Weighted clusters for the spin-1/2 Heisenberg model on the pendant-spin maple-leaf lattice, J = (1, 1, 1, 1)

Spins 1/2 sit on the infinite maple-leaf lattice with one extra site hanging from every site. Its 2D cell has twelve sites (A1 to A6, B1 to B6), and A6(0,−1) is A6 shifted by (0,−1) cells. Each cell's 21 bonds form four symmetry classes:
class 1, J₁ = 1: A1–A2, A1–A5, A2–A5, A3–A4, A3–A6, A4–A6 (making triangles)
class 2, J₂ = 1: A1–A6(0,−1), A2–A3, A4–A5(−1,0) (making dimers)
class 3, J₃ = 1: A1–A3(0,−1), A1–A4(1,0), A2–A4, A2–A6(0,−1), A3–A5, A5–A6(1,0) (making hexagons)
class 4, J₄ = 1: A1–B1, A2–B4, A3–B5, A4–B3, A5–B6, A6–B2 (to the pendant sites, making dimers)
H = Σ J Sᵢ·Sⱼ counts each bond once, with ħ = 1. Bound the ground-state energy per site, e.

Bounds are rounded outwards (lower ones down, upper ones up). Gaps and percentages come from the printed numbers.

Let c₁, c₂, c₃, c₄ be the means of ⟨S·S⟩ over each class. Then e = 0.5 c₁ + 0.25 c₂ + 0.5 c₃ + 0.5 c₄. Adding angular momenta shows 2c₃ + c₄ ≥ −5/4 on a three-arm star (A1, B1, A3(0,−1), A4(1,0)) and 2c₁ + c₂ + c₄ ≥ −3/2 on a four-arm star (A1, A2, A5, B1, A6(0,−1)). Multiplying by 0.25 and 0.25 and summing gives e ≥ −0.6875.

Any state bounds e from above. These repeat a unit along the given cell vectors, perhaps with commuting or disjoint gates on top, so that interval arithmetic can evaluate them on the infinite lattice.
optimized unit | repeated by | e ≤
24 unentangled spins | (1,2) (1,0) | −0.2775
24 spins with 42 commuting gates exp(−iθSᶻSᶻ), one a bond, in local axes | (1,2) (1,0) | −0.4168
one 12-site cluster | (1,0) (0,1) | −0.4339
one 16-site, one 4-site and four 1-site clusters joined by four 4-site gates | (1,2) (1,0) | −0.4358

For Anderson's cluster bound, spread one cell's total couplings, 6 for c₁, 3 for c₂, 6 for c₃ and 6 for c₄, over the matching terms in a cluster, to make an operator W. Averaged over its symmetry copies, ⟨W⟩ = 12e in the ground state, so e ≥ λ/12 for its lowest eigenvalue λ. The weights can be tuned, and other terms added with weights that cancel over equivalent places, since neither changes that average. These are six of 48 clusters tried with tuned weights, each the best trade-off of bound and simplicity in its size range, except III, picked as a weaker contrast:
I, A1 with five of its six neighbours: A1, A4(1,0), A5, A2, A6(0,−1), B1
II, A1 with its six neighbours and one further site: A1, A4(1,0), A5, A2, A6(0,−1), A3(0,−1), B1, B5(0,−1)
III, a class-1 triangle with six of its nine neighbours: A1, A2, A5, A3, A4(1,0), A6(0,−1), B1, B4, B6
IV, a class-1 bond with its eight neighbours and one further site: A1, A2, A5, A6(0,−1), A3(0,−1), A4(1,0), A3, A4, B1, B4, B5(0,−1)
V, a class-1 triangle with its nine neighbours: A1, A2, A5, A3, A4(1,0), A6(0,−1), A4, A3(0,−1), A6(1,0), B1, B4, B6
VI, a triangle with its ten neighbours and one further site: A1, A2, A6(0,−1), A3(0,−1), A5, A3, A4, A4(0,−1), A5(−1,−1), A4(1,0), B2(0,−1), B4, B1, B5(0,−1)

The table has certified lower bounds on e, with the number of free weights in brackets. The gap is from a row's best bound to the best trial state's energy, relative to that energy's magnitude, 0.4358.
cluster | sites | bonds by class | equal weights | tuned weights | added pair terms | added four-site terms | gap | seconds
I | 6 | 3+2+2+1 | −0.6780 | −0.5351 (4) | −0.5347 (5) | −0.5342 (8) | 23% | 0.1
II | 8 | 4+2+3+2 | −0.6293 | −0.4952 (7) | −0.4946 (10) | −0.4943 (16) | 13% | 0.2
III | 9 | 3+3+3+3 | −0.5244 | none free | none free | none free | 20% | <0.1
IV | 11 | 5+3+5+3 | −0.5771 | −0.4897 (12) | −0.4832 (29) | not run | 11% | 0.8
V | 12 | 6+3+6+3 | −0.5926 | −0.4875 (2) | none free | none free | 12% | 0.2
VI | 14 | 7+4+6+4 | −0.5758 | −0.4872 (17) | −0.4815 (53) | not run | 10% | 9
On VI, tuned weights close 63% of the gap from −0.5758 and added pair terms 4.1%. The 8 sites of II beat the 9 of III by 0.0301.

Number the sites of V from 1 to 12. Each row's terms share its weight evenly.
for | terms | equal weight | mean in a ground state of that W | tuned weight
c₁ | 1–2, 1–3, 2–3 | 3 | −0.085 | 5.4
c₁ | 4–7, 5–9, 6–8 | 3 | −0.720 | 0.6
c₂ | 1–6, 2–4, 3–5 | 3 | 0.029 | 3
c₃ | 1–5, 2–6, 3–4 | 3 | −0.160 | 3.4
c₃ | 1–8, 2–7, 3–9 | 3 | −0.036 | 2.6
c₄ | 1–10, 2–11, 3–12 | 6 | −0.699 | 6
Equal weights let c₁ be −0.720 on 4–7 but −0.085 on the equivalent 1–2. Tuning gives these two terms the weights 0.20 and 1.8, and both means become −0.139 in a mixture of the tuned W's lowest states. For total Sᶻ = 0, 1, 2, 3, 4, W's lowest levels are −5.8501, −5.8320, −5.7735, −5.6656, −3.6573, and no other sector goes below the least of them. With these rounded weights, interval Cholesky factorization proves W ≥ −5.8502, so e ≥ −0.4876. The table's −0.4875 comes from a separate certificate, with the weights tuned to seven decimals.

The best lower bound is the table's entry for VI with added pair terms, whose certificate isn't printed. So −0.4815 ≤ e ≤ −0.4358, which is 0.1583 to 0.2040 below the unentangled state's −0.2775. Diagonalizing 12 sites with periods (1,0) (0,1) gives an uncertified −0.4401.
uncertified mean | optimum of cluster VI | best trial state | difference × coefficient in e
c₁ | −0.1249 | −0.1076 | 0.0087
c₂ | −0.0728 | −0.0226 | 0.0126
c₃ | −0.2216 | −0.1631 | 0.0293
c₄ | −0.5800 | −0.5897 | −0.0049
The last column adds up to 0.0457, which is cluster VI's gap.

Retuning cluster V, without added terms, at other values of J₄ gives these bounds, beside its uncertified means:
J₄ | e ≥ | c₁ | c₂ | c₃ | c₄
0.25 | −0.3189 | −0.18 | −0.001 | −0.39 | −0.27
0.5 | −0.3617 | −0.17 | −0.02 | −0.34 | −0.41
0.75 | −0.4193 | −0.16 | −0.03 | −0.29 | −0.51
1.25 | −0.5627 | −0.12 | −0.05 | −0.20 | −0.62
1.5 | −0.6430 | −0.10 | −0.07 | −0.16 | −0.66
2 | −0.8123 | −0.08 | −0.07 | −0.12 | −0.69
Used as a trial state at another J₄, the original ground state has energy e + (0.5 c₄)(J₄ − 1), which can't be below that row's bound. Since e ≤ −0.4358, J₄ = 0.25 gives c₄ ≤ (−0.3189 + 0.4358)/(−0.375) ≤ −0.311.